The saturation field of a spin-½ Heisenberg branched chain with four sites and two pendant spins per cell

Each cell n ∈ ℤ has spins aₙ, bₙ, cₙ and dₙ of length ½ (ħ = 1), and

H = H₀ − h Sᶻ_total, with H₀ = Σₙ [aₙ·bₙ + aₙ·aₙ₊₁ + bₙ·cₙ + bₙ·dₙ].

Bracket h_sat, the least h at which the polarized state is a ground state.

Upper bounds are rounded up.

The polarized state has ⟨H₀⟩ = 1 per cell. A magnon (one spin lowered by a step) of momentum k costs an eigenvalue of h + T, where the Hermitian matrix T has

T_aa = −1.5 + cos k, T_bb = −1.5, T_cc = −0.5, T_dd = −0.5, T_ab = 0.5, T_ac = 0, T_ad = 0, T_bc = 0.5, T_bd = 0.5, T_cd = 0.

With u = cos k, det(h + T) = (h − 0.5)(h³ + uh² − 3.5h² − 2uh + 3h + 0.25u − 0.25). This is h(h − 2)(h − 0.5)² at k = 0 and (h − 0.5)(h³ − 4.5h² + 5h − 0.5) at k = π. Over all k, the largest root in h occurs at k = π. Below it a magnon lowers the energy, so h_sat ≥ h₁ ≈ 2.74464.

For each spin let ν = ½ − Sᶻ and β = S⁺. Then, summing the quadratic form over sites, H = const + β†(h + T)β + V, with

V = Σₙ [ν(aₙ)ν(bₙ) + ν(aₙ)ν(aₙ₊₁) + ν(bₙ)ν(cₙ) + ν(bₙ)ν(dₙ)].

Every part is nonnegative at h₁, so h_sat = h₁ exactly.

For comparison, H is the sum of the translates of

K = a₁·b₁ + a₁·a₂ + b₁·c₁ + b₁·d₁ − h[(1/2) (aᶻ₁ + aᶻ₂) + bᶻ₁ + cᶻ₁ + dᶻ₁],

whose polarized state lies below all its states with 1, 2, 3 and 4 magnons beyond h ≈ 2.928, 1.918, 1.148 and 0.677 respectively (no larger number needs more than the highest of these), so h_sat ≤ 2.928. Adding to K the best terms that cancel between translates gives 2.74465.

With coupling g on bₙ·dₙ, the cluster a₁…c₂ confirms each h₁ as h_sat to 0.00001:

g | h₁ | reached at
−1 | 2.6294 | k = π
0.25 | 2.6750 | k = π
0.5 | 2.6920 | k = π
1.5 | 2.8465 | k = π
2 | 3.0454 | k = π
3 | 3.7666 | k = π